Weighted clusters for the spin-1/2 ring-exchange model on a bond-depleted body-centred cubic lattice, J = (1, 0.5, 0.5, 1), K = 0.5

Spins 1/2 sit on an infinite body-centred cubic lattice with 1/4 of its bonds removed. Its 3D cell has four sites (A1 to A4), and A3(0,1,0) is A3 shifted by (0,1,0) cells. Each cell's twelve bonds form four symmetry classes:
class 1, J₁ = 1: A1–A3, A1–A3(0,1,0), A2–A4, A2–A4(0,1,0) (making chains)
class 2, J₂ = 0.5: A1–A2, A1–A2(1,0,0), A3–A4, A3–A4(1,0,0) (making chains)
class 3, J₃ = 0.5: A1–A4(−1,1,1), A2–A3(−1,0,−1) (making dimers)
class 4, J₄ = 1: A1–A4(0,1,1), A2–A3(0,0,−1) (making dimers)
H = Σ J Sᵢ·Sⱼ + K Σ R counts each bond once, with K = 0.5 and ħ = 1. Each cell has a term R on the rings A1–A3–A2(0,0,1)–A4(0,1,1) and A1–A3(0,1,0)–A2(0,1,1)–A4(0,1,1). It is the cyclic permutation of the four spins plus its inverse. Bound the ground-state energy per site, e.

Bounds are rounded outwards (lower ones down, upper ones up). Unless stated otherwise, gaps and percentages come from the printed numbers.

Let c₁, c₂, c₃, c₄ be the means of ⟨S·S⟩ over each class and r that of ⟨R⟩ over the rings. Then e = c₁ + 0.5 c₂ + 0.25 c₃ + 0.5 c₄ + 0.25 r. One bond has S·S = −3/4, 1/4 at total spin 0, 1, with levels −0.75, 0.25 in classes 1 and 4; −0.375, 0.125 in classes 2 and 3. R lies between −2 and 2. Term by term, e ≥ −(3/2) × 0.75 − (3/2) × 0.375 − (1/2) × 1 = −2.1875.

Any state bounds e from above. These repeat a unit along the given cell vectors, perhaps with commuting or disjoint gates on top, so that interval arithmetic can evaluate them on the infinite lattice.
optimized unit | repeated by | e ≤
eight unentangled spins | (1,0,0) (1,−1,−2) (0,1,0) | −0.5625 + 10⁻⁶
two 12-site clusters | (2,−1,0) (1,1,0) (1,−1,−2) | −0.6933
one 16-site cluster joined by two 4-site gates | (1,1,0) (1,−1,0) (1,−1,−2) | −0.7173

For Anderson's cluster bound, spread one cell's total couplings, 4 for c₁, 2 for c₂, 1 for c₃, 2 for c₄ and 1 for r, over the matching terms in a cluster, to make an operator W. Averaged over its symmetry copies, ⟨W⟩ = 4e in the ground state, so e ≥ λ/4 for its lowest eigenvalue λ. The weights can be tuned, and other terms added with weights that cancel over equivalent places, since neither changes that average. These are five of 38 clusters tried with tuned weights, each the best trade-off of bound and simplicity in its size range, except III, picked as a weaker contrast:
I, A1 with five of its six neighbours and two further sites: A1, A2, A4(−1,1,1), A4(0,1,1), A3, A3(0,1,0), A2(0,0,1), A2(0,1,1)
II, A1 with its six neighbours and two further sites: A1, A2, A2(1,0,0), A4(−1,1,1), A4(0,1,1), A3, A3(0,1,0), A2(0,0,1), A2(0,1,1)
III, a class-4 bond with eight of its ten neighbours: A1, A4(0,1,1), A1(1,0,0), A4(−1,1,1), A2, A3(0,1,1), A3, A2(0,0,1), A3(0,1,0), A2(0,1,1)
IV, A1 with its six neighbours and five further sites: A1, A2, A2(1,0,0), A4(−1,1,1), A4(0,1,1), A3, A3(0,1,0), A3(0,0,−1), A2(0,0,1), A2(0,1,1), A4, A4(0,1,0)
V, a class-3 bond with its ten neighbours and four further sites: A1, A4(−1,1,1), A1(−1,0,0), A4(0,1,1), A2, A3(−1,1,1), A2(1,0,0), A3(−2,1,1), A3, A3(0,1,0), A2(−1,0,1), A2(−1,1,1), A2(0,0,1), A3(−1,0,0), A2(0,1,1), A3(−1,1,0)

The table has certified lower bounds on e, with the number of free weights in brackets. The gap is from a row's best bound to the best trial state's energy, relative to 0.7798, that state's depth below the infinite-temperature energy 0.0625.
cluster | sites | bonds by class | equal weights | tuned weights | added pair terms | added four-site terms | gap | seconds
I | 8 | 4+1+1+3 | −1.0345 | −0.9152 (2) | −0.9151 (4) | −0.9147 (12) | 25% | 0.2
II | 9 | 4+2+1+3 | −0.9625 | −0.8814 (3) | −0.8721 (7) | −0.8718 (15) | 20% | 0.2
III | 10 | 4+2+2+3 | −0.9782 | −0.9144 (1) | none free | none free | 25% | 0.3
IV | 12 | 6+4+2+4 | −1.0320 | −0.8813 (7) | −0.8653 (21) | not run | 19% | 1
V | 16 | 8+6+3+6 | −0.9072 | −0.8673 (5) | −0.8573 (14) | not run | 18% | 23
On V, tuned weights close 21% of the gap from −0.9072 and added pair terms 5.3%. The 9 sites of II beat the 10 of III by 0.0426.

Number the sites of V from 1 to 16. Each row's terms share its weight evenly.
for | terms | equal weight | mean in a ground state of that W | tuned weight
c₁ | 1–9, 1–10, 2–11, 2–12 | 2 | −0.274 | 3.3
c₁ | 3–14, 3–16, 4–13, 4–15 | 2 | −0.267 | 0.7
c₂ | 1–5, 2–6 | 2/3 | −0.219 | 1
c₂ | 1–7, 2–8 | 2/3 | −0.364 | 0.9
c₂ | 3–5, 4–6 | 2/3 | −0.433 | 0.1
c₃ | 1–2 | 1/3 | −0.097 | 0.9
c₃ | 13–14, 15–16 | 2/3 | −0.234 | 0.1
c₄ | 1–4, 2–3 | 2/3 | −0.075 | 1.1
c₄ | 9–13, 10–15, 11–14, 12–16 | 4/3 | −0.409 | 0.9
r | 1–9–13–4, 1–10–15–4, 3–14–11–2, 3–16–12–2 | 1 | −1.086 | 1
Equal weights let c₄ be −0.409 on 9–13 but −0.075 on the equivalent 1–4. Tuning gives these two terms the weights 0.23 and 0.55, and both means become −0.190 in a mixture of the tuned W's lowest states. For total Sᶻ = 0, 1, 2, 3, 4, W's lowest levels are −3.4698, −3.4544, −3.4087, −3.2891, −3.1285, and no other sector goes below the least of them. With these rounded weights, interval Cholesky factorization proves W ≥ −3.4699, so e ≥ −0.8675. The table's −0.8673 comes from a separate certificate, with the weights tuned to seven decimals.

That optimum still tells apart operators that the lattice makes equivalent. Added terms equalize the sets (a) and (b) in turn, each the best of up to four tried, using three of the nine further free weights.
set | added terms | mean just before its turn | weight
(a) | S·S on 1–3, 2–4 | 0.077 | −0.301
(a) | S·S on 5–7, 6–8 | 0.245 | 0.239
(a) | S·S on 9–14, 10–16, 11–13, 12–15 | 0.087 | 0.062
(b) | S·S on 1–13, 1–15, 2–14, 2–16 | 0.125 | −0.581
(b) | S·S on 3–11, 3–12, 4–9, 4–10 | 0.129 | 0.581
The ten earlier weights are now 3.138, 0.862, 0.997, 1.001, 0.002, 0.808, 0.192, 1.084, 0.916, 1. With this rounding, W ≥ −3.4302, so e ≥ −0.8576, a gain of 0.0099. With unrounded weights, the two steps bring 96% and 4% of the gain. The table's −0.8573 comes from a separate certificate, with all 14 free weights tuned to seven decimals.

The best lower bound is the table's entry for V with added pair terms, whose certificate isn't printed. So −0.8573 ≤ e ≤ −0.7173, which is 0.1548 to 0.2948 below the unentangled state's −0.5625. Diagonalizing 16 sites with periods (1,1,0) (1,−1,0) (1,−1,−2) gives an uncertified −0.8278.
uncertified mean | optimum of cluster V | best trial state | difference × coefficient in e
c₁ | −0.3172 | −0.2968 | 0.0204
c₂ | −0.1998 | −0.1843 | 0.0078
c₃ | −0.1427 | −0.1671 | −0.0061
c₄ | −0.1858 | −0.2561 | −0.0352
r | −1.2464 | −0.6344 | 0.1530
The last column adds up to 0.1399, which differs from cluster V's gap of 0.1400 owing to rounding.

Retuning cluster IV, without added terms, at other values of K gives these bounds, beside some of its uncertified means:
K | e ≥ | r
−0.1 | −0.7919 | 0.62
0.1 | −0.7577 | 0.03
0.3 | −0.7880 | −0.63
0.7 | −1.0326 | −1.66
0.9 | −1.2063 | −1.79
1.3 | −1.5791 | −1.91
Used as a trial state at another K, the original ground state has energy e + (0.5 r)(K − 0.5), which can't be below that row's bound. Since e ≤ −0.7173, K = 0.1 gives r ≤ (−0.7577 + 0.7173)/(−0.2) ≤ 0.202.